Onsager's lower bound for Zn¹⁶⁺

Zn¹⁶⁺ (silicon-like zinc) has 14 electrons and a fixed nucleus, with H = Σᵢ(−½∇ᵢ² − 30/rᵢ) + W (continuum, nonrelativistic, atomic units), where W sums 1/rᵢⱼ over 91 pairs. Bound its lowest energy E by replacing W with a one-electron potential.

Bounds are rounded outwards (lower ones down, upper ones up). Gaps and percentages come from the printed numbers.

The Hartree–Fock determinant [Ne] 3s² 3p² ³P gives E ≤ −1648.0. Its repulsion, 320.4, is a spherical Hartree energy of 373.1 less X = 52.7 for exchange and self-interaction. Dropping W leaves hydrogenic shells with 2, 8 and 4 electrons, so E ≥ −30²(2/2 + 8/8 + 4/18) = −2000.0.

Smear each electron into a unit cloud ∝ exp(−|x − xᵢ|²/s²). By Newton's theorem two clouds repel by at most 1/rᵢⱼ, and the 14 clouds minus any screening charge σ have positive Coulomb energy, a square that we drop. If σ is a sum of Gaussians with charges q and radii a,

W ≥ Σᵢu(rᵢ) − D,  u(r) = Σq erf(r/√(a² + s²))/r − 1/(√(2π)s),  D = ΣΣqq′/√(π(a² + a′²)).

The electrons are now independent, so E is at least the sum of the 14 lowest levels of −½∇² − 30/r + u, less D. One Gaussian, with q = 12.3, a = 0.19 and s = 0.086, makes u = 12.3 erf(r/√0.043496)/r − 1/(0.086√(2π)) and D = 12.3²/(0.19√(2π)) ≤ 317.67. Sturm counts bound the levels from below, per electron: 1s² −389.71, 2s² −67.58, 2p⁶ −63.83, 3s² −27.42, 3p² −25.94, so E ≥ −1404.28 − 317.67 ≥ −1722.0.

Mean radii run from 0.051 to 0.58, so let each electron take, at each r, the allowed s that makes u largest. Each row refits the parameters (the first four rows start from the later ones), and its gap is measured from −1648.0.

Gaussians in σ | total charge | allowed widths | E ≥ | gap | gap/X | seconds
1 | 12.3 | 0.086 | −1722.0 | 74.0 | 1.40 | 1
3 | 14 | 0.082 | −1716.7 | 68.7 | 1.30 | 0.8
3 | 14 | 0.061, 0.16 | −1703.0 | 55.0 | 1.04 | 0.9
3 | 14.1 | 0.048, 0.089, 0.21 | −1698.1 | 50.1 | 0.951 | 0.8
1 | 11.9 | all | −1705.1 | 57.1 | 1.08 | 0.6
2 | 13.4 | all | −1695.2 | 47.2 | 0.896 | 0.8
3 | 13.9 | all | −1693.9 | 45.9 | 0.871 | 2

Of the first row's gap, more Gaussians alone remove 7.2%, free widths alone 23%, and both 38%.

With the single width 0.082, (q, a) = (1.5, 0.086), (7.2, 0.17), (5.3, 0.46) gives D ≤ 327.40 and, per electron, the lower bounds 1s² −387.08, 2s² −67.32, 2p⁶ −63.37, 3s² −25.79, 3p² −24.31, so E ≥ −1389.22 − 327.40 ≥ −1716.7.

The last row's (q, a) = (1.8, 0.053), (6.6, 0.16), (5.5, 0.48) gives D ≤ 341.77 (the unrounded sum of self-energies near 24.4, 109, 25.1 and cross terms near 79.5, 23.1, 81.0). At a few radii, with one term for each Gaussian and the smeared electron's self-energy last, adding the terms as rounded:

r | best s | u(r) | screened charge 30 − ru
0.02 | 0.036 | 30.7 + 45.2 + 12.9 − 11.1 = 77.7 | 28.4
0.05 | 0.042 | 25.4 + 43.7 + 12.8 − 9.5 = 72.4 | 26.4
0.1 | 0.059 | 16.7 + 39.1 + 12.7 − 6.8 = 61.7 | 23.8
0.2 | 0.095 | 8.9 + 28.8 + 12.0 − 4.2 = 45.5 | 20.9
0.5 | 0.23 | 3.59 + 13.05 + 8.98 − 1.73 = 23.89 | 18.1
1 | 0.48 | 1.79 + 6.57 + 5.30 − 0.83 = 12.83 | 17.2

Its lowest levels, beside those of the bare nucleus:

subshell | electrons | −30²/2n² | level ≥ | running sum
1s | 2 | −450 | −378.04 | −756.08
2s | 2 | −113 | −66.42 | −888.92
2p | 6 | −113 | −62.13 | −1261.70
3s | 2 | −50.0 | −23.33 | −1308.36
3p | 2 | −50.0 | −21.87 | −1352.10

So E ≥ −1352.10 − 341.77 ≥ −1693.9, and the gap of 45.9 is 2.8% of the upper bound's size and 14% of the repulsion. Deleting each Gaussian in turn, without refitting, costs 24, 117 and 26.

Evaluating each step in the determinant splits the gap (uncertified):

source | first row | last row
smearing | 36.2 | 21.2
square: clouds about their spherical mean | 31.2 | 24.0
square: that mean minus σ | 5.2 | 0.1
the rest: orbital relaxation, mesh and rounding | 1.4 | 0.6

The hole energy, u minus the potential of σ, stands in for exchange. Per electron:

orbital | ⟨r⟩ | s there | exchange | hole energy | ratio
1s | 0.051 | 0.042 | −10.1 | −15.0 | 1.5
2s | 0.23 | 0.11 | −3.57 | −6.22 | 1.7
2p | 0.20 | 0.095 | −3.42 | −6.99 | 2.0
3s | 0.58 | 0.27 | −1.17 | −2.57 | 2.2
3p | 0.57 | 0.26 | −1.24 | −2.68 | 2.2

Summed over the determinant's electrons, hole energies overshoot exchange by 9.8, 27 and 5.7 in shells n = 1, 2 and 3. The gap is 2.2 times the 3p orbital's binding energy, 21.1.